Exactly solvable pieces for the spin-1 Heisenberg model on the bilayer Union Jack lattice, J = (2/3, −1, 1/2, 1)

Spins 1 sit on the infinite bilayer Union Jack lattice. Its 2D cell has four sites (A1, A2, B1, B2), and A1(1,0) is A1 shifted by (1,0) cells. Each cell's 14 bonds form four symmetry classes:
class 1, J₁ = 2/3: A1–A1(1,0), A1–A1(0,1), A2–A2(1,0), A2–A2(0,1) (in a layer, making separate nets)
class 2, J₂ = −1: A1–B1, A1–B1(−1,0), A1–B1(0,−1), A1–B1(−1,−1), A2–B2, A2–B2(−1,0), A2–B2(0,−1), A2–B2(−1,−1) (in a layer, making separate nets)
class 3, J₃ = 1/2: A1–A2 (rungs, making dimers)
class 4, J₄ = 1: B1–B2 (rungs, making dimers)
H = Σ J Sᵢ·Sⱼ counts each bond once, with ħ = 1. Bound the ground-state energy per site, e.

Decimal bounds are rounded outwards (lower ones down, upper ones up). Gaps and percentages come from the printed numbers.

Let cₖ be the mean of ⟨S·S⟩ over class k. The classes have 1, 2, 1/4 and 1/4 bonds per site, so e = (2/3)c₁ − 2c₂ + (1/8)c₃ + (1/4)c₄. An operator inequality on a small piece, averaged over its symmetry copies, constrains c₁, c₂, c₃ and c₄ in any state. Minimizing e under such constraints gives a lower bound. A piece's sites are numbered as listed, and a sum of spins shares its letter with its quantum number.

Single bonds allow −2 ≤ c₁, c₂, c₃, c₄ ≤ 1, so e ≥ −49/12, with the optimum c = (−2, 1, −2, −2).

Stars.
(a) On the four-arm star {A1, A1(1,0), A1(−1,0), A1(0,1), A1(0,−1)}, K = S₂+S₃+S₄+S₅ and T = S₁+K give S₁·K = (1/2)T(T+1) − (1/2)K(K+1) − 1, with minimum −5 at (K, T) = (4, 3) (next −4 at (3, 2), then −3 at (2, 1)). Its four bonds of class 1 give 4c₁ ≥ −5, which the last optimum's −8 violates.
(b) On the five-arm star {A1, A2, A1(1,0), A1(−1,0), A1(0,1), A1(0,−1)}, K = S₂+…+S₆ and T = S₁+K give S₁·K = (1/2)T(T+1) − (1/2)K(K+1) − 1, with minimum −6 at (K, T) = (5, 4) (next −5 at (4, 3), then −4 at (3, 2)). Its bonds 1–3, 1–4, 1–5, 1–6 (class 1) and 1–2 (class 3) give 4c₁ + c₃ ≥ −6, which the last optimum's −10 violates.
By c₂ ≤ 1, c₄ ≥ −2, (a) and (b), e = 2(−c₂) + (1/4)c₄ + (1/24)(4c₁) + (1/8)(4c₁ + c₃) ≥ −2 − 1/2 − 5/24 − 3/4 = −83/24, now at c = (−5/4, 1, −1, −2).

Simplices gain nothing, as c = (−5/4, 1, −1, −2) still satisfies the one inequality kept for these pieces: c₁ + 2c₂ ≥ −3, from equal weights on the triangle {A1, B1, A1(0,1)}.

Complete multipartite pieces.
(c) On the square {A1, A2(1,0), A2, A1(1,0)} (opposite corners first), K = S₁+S₂, L = S₃+S₄ and T = K+L give K·L = (1/2)T(T+1) − (1/2)L(L+1) − (1/2)K(K+1), with minimum −6 at (K, L, T) = (2, 2, 0) (next −5 at (2, 2, 1)). Its bonds 1–4, 2–3 (class 1) and 1–3, 2–4 (class 3) give 2c₁ + 2c₃ ≥ −6, which the last optimum's −9/2 satisfies.
They gain nothing, as c = (−5/4, 1, −1, −2) still satisfies all 6 inequalities kept for these pieces. The others aren't listed here.

Pieces with weighted inner bonds.
(d) On the square pyramid {B1, A1, A1(1,1), A1(1,0), A1(0,1)}, K = S₂+S₃, L = S₄+S₅, M = K+L and T = S₁+M give −3S₁·M + K·L = −(3/2)T(T+1) + 2M(M+1) − (1/2)L(L+1) − (1/2)K(K+1) + 3, with minimum −9 at (K, L, M, T) = (2, 2, 2, 3) and (2, 2, 3, 4) (next −8 at (2, 2, 1, 2) and (2, 2, 4, 5)). Its bonds 2–4, 2–5, 3–4, 3–5 (class 1) and 1–2, 1–3, 1–4, 1–5 (class 2), counted with their weights, give 4c₁ − 12c₂ ≥ −9, which the last optimum's −17 violates.
By c₃ ≥ −2, c₄ ≥ −2 and (d), e = (1/8)c₃ + (1/4)c₄ + (1/6)(4c₁ − 12c₂) ≥ −1/4 − 1/2 − 3/2 = −9/4, now at c = (−3/4, 1/2, −2, −2).

Trial states give upper bounds.
Put A2 and B2 down and A1 and B1 up in every cell. Then 0 of 4, 0 of 8, 1 of 1 and 1 of 1 bonds are antiparallel, so c = (1, 1, −1, −1) and e ≤ −41/24 < −1.7083.
On each antiparallel bond, with i up and j down, now apply exp(−2iθ SˣᵢSʸⱼ), and write s = sin θ, u = cos θ. These gates commute, and a partner of spin S shortens a site's mean spin by u^(2S). Summing 2S over a site's partners gives m = 2. With g = uᵐ⁻¹, a gated bond's ⟨S·S⟩ is multiplied by gᵢgⱼ + s(gᵢ + gⱼ), and any other's by u^(2S) for each partner that its ends don't share:
  c₁ = u⁴
  c₂ = u⁴
  c₃ = −u² − 2su
  c₄ = −u² − 2su
At s = 0.12, c ≈ (0.9714, 0.9714, −1.2239, −1.2239) and e ≤ −1.7541.

Each row keeps the pieces above it, except in the last column. Gaps run from the exact fractions above to the −1.7541 of the gated state, relative to its magnitude.
pieces added | inequalities kept for these pieces (the strongest for each left side) | e ≥ | gap | e ≥ from these and single bonds
single bonds | 8 | −4.0834 | 133% | −4.0834
stars | 23 | −3.4584 | 97% | −3.4584
simplices | 1 | −3.4584 | 97% | −4.0834
complete multipartite pieces | 6 | −3.4584 | 97% | −3.6875
pieces with weighted inner bonds | 71 | −2.2500 | 28% | −2.2500
The last column also rests on:
  4c₁ ≥ −6, from equal weights on the square {A1, A1(1,1), A1(1,0), A1(0,1)} (opposite corners first)
  for complete multipartite pieces, e = 2(−c₂) + (1/4)c₄ + (1/16)(2c₁ + 2c₃) + (13/96)(4c₁) ≥ −2 − 1/2 − 3/8 − 13/16 = −59/16
Of the inequalities kept in all rows together, 95 aren't printed above, as no bound in the table needs them.

So −2.2500 ≤ e ≤ −1.7541. The gated state leaves slack 0.7761 in c₃ ≥ −2, 0.7761 in c₄ ≥ −2 and 1.2288 in (d). Multiplied by 1/8, 1/4 and 1/6, that is 20%, 39% and 41% of the gap of 0.4959. With e ≤ −1.7541, single bonds and the lettered inequalities force c₁ ≥ −1.250; c₂ ≥ 0.147; c₄ ≤ −0.016.